Jaynes–Cummings–Hubbard model on the two-leg ladder at filling 2

Each site of the infinite two-leg ladder holds any number of photons a, and one two-level atom with lowering operator σ, so that n = a†a + σ†σ counts excitations. A site has 2 leg bonds and 1 rung bond.
H = −Σ_leg K_ij − 2 Σ_rung K_ij + Σ u_i, with K_ij = a_i†a_j + h.c. and u = −100(a†σ + σ†a).
Bound e, the lowest energy per site at mean density ⟨n⟩ = 2.

Bounds and percentage ranges are rounded outwards (lower ends down, upper ends up), and the tail's coefficients down. Gaps and other percentages come from the printed numbers.

Anderson's bound writes H as a sum of overlapping cluster Hamiltonians h, each at least its lowest level. A chemical potential handles the density: replacing u by v = u + 40n shifts e by 80. Each h conserves N = Σ n, so small N can be diagonalized (levels at or near the minimum are rounded down, to certified floors). For the tail of large N, h is bounded by a sum of one-site floors, since ±K_ij ≤ n_i + n_j, and a tangent to the lower polariton, −100√n, gives u ≥ −103 − (2500/103)n.
A leg bond has h = −K₁₂ + ¼(v₁ + v₂). For N = 0…6 the lowest levels are 0, −15.505, −30.099, −31.882, −32.4777, −31.884, −30.49. For whole n the floor is (302/103)n − 25.75 ≥ 2.9n − 25.75 on each end, so h ≥ 2.9N − 51.5, which is at least −31.2 from N = 7 on.
A rung bond has 2 times the h of a leg bond.
So e ≥ −80 − 32.4777 + 1/2 × (−64.9554) ≥ −144.956.

For the star of bonds around a site, let h be 0.59u + 23.7n at the centre, plus the mean of 0.2u + 8.3n − K over its 2 leg neighbours, plus 0.21u + 8.5n − K for its rung neighbour. For N = 0…11 the lowest levels are 0, −35.322, −47.89, −53.82, −59.672, −61.882, −62.819, −63.244, −63.3019, −62.974, −62.354, −61.498, and none is below −60.444 from there to N = 33. For whole n the floor is 7.3796n − 60.77 ≥ 1.2n − 60.77 on the centre, 1.2228n − 10.3 ≥ 1.2n − 10.3 on each of 2 tips and (495/206)n − 21.63 ≥ 1.2n − 21.63 on one tip, so h ≥ 1.2N − 103, which is at least −62.2 from N = 34 on. The stars add up to H with u replaced by u + 40.5n, so e ≥ −81 − 63.3019 ≥ −144.302.

Trial states bound e from above. The best Gutzwiller product of one-site states that was found has probabilities P(0), P(1), … ≈ <0.001, 0.215, 0.589, 0.178, 0.017, 0.001, <0.001, … with |⟨a⟩| = 1.06 and |⟨σ⟩| = 0.38. From its unrounded amplitudes, on-site energy −139.219 and hopping −4.48 give e ≤ −143.699. Products of clusters of 2 sites, holding all the rung bonds, give −143.836. Matrix-product states of bond dimension 2, 4, 8 and 12 give −143.918, −143.976, −143.986 and −143.988.

In the table, a cluster's bonds first have equal weights within a class, each with its share of its ends. Then each u, n and bond gets its own weight. The chemical potential is optimized for every entry. Sectors up to the listed N (lower for a row's smaller clusters) are certified one by one, on symmetric states, which hold the lowest level by Perron–Frobenius. An asterisk means that the tail's floor is reached, so a higher N could do better. Gaps from the reweighted bounds to −143.988 are relative to T = 4.57, the size of the hopping energy in the matrix-product state.
clusters | sites | N ≤ | states in the largest sector | e ≥ (equal) | e ≥ (reweighted) | gap | seconds
bonds | 2, 2 | 18 | 37 | −144.956 | −144.956 | 21% | 0.1
pairs of adjacent bonds of one class + rung bonds | 3, 2 | 17 | 596 | −144.737 | −144.714* | 16% | 1
stars | 4 | 30 | 36981 | −144.312 | −144.288* | 6.6% | 25
4-rings | 4 | 14 | 1869 | −144.314 | −144.314 | 7.1% | 0.4

For the stars, leaving the weights of n or of u unoptimized gives −144.309 or −144.312. With all weights free, also making equivalent sites agree on every P(n) up to n = 5 gives −144.283. Thus −144.283 ≤ e ≤ −143.988, and the Gutzwiller bound is too high by 6.3% to 13% of T.

With the hopping scaled by s, using reweighted 4-rings:
s | e ≥ | Gutzwiller e ≤
1/4 | −141.617 | −141.421
1/2 | −142.234 | −141.748
3/4 | −143.187 | −142.631
5/4 | −145.527 | −144.854
3/2 | −146.789 | −146.062
2 | −149.404 | −148.574
As e is concave in s, the true hopping energy at s = 1 is at least (−149.404 + 143.988)/1 = −5.416 and at most (−143.988 + 142.234)/0.5 = −3.508.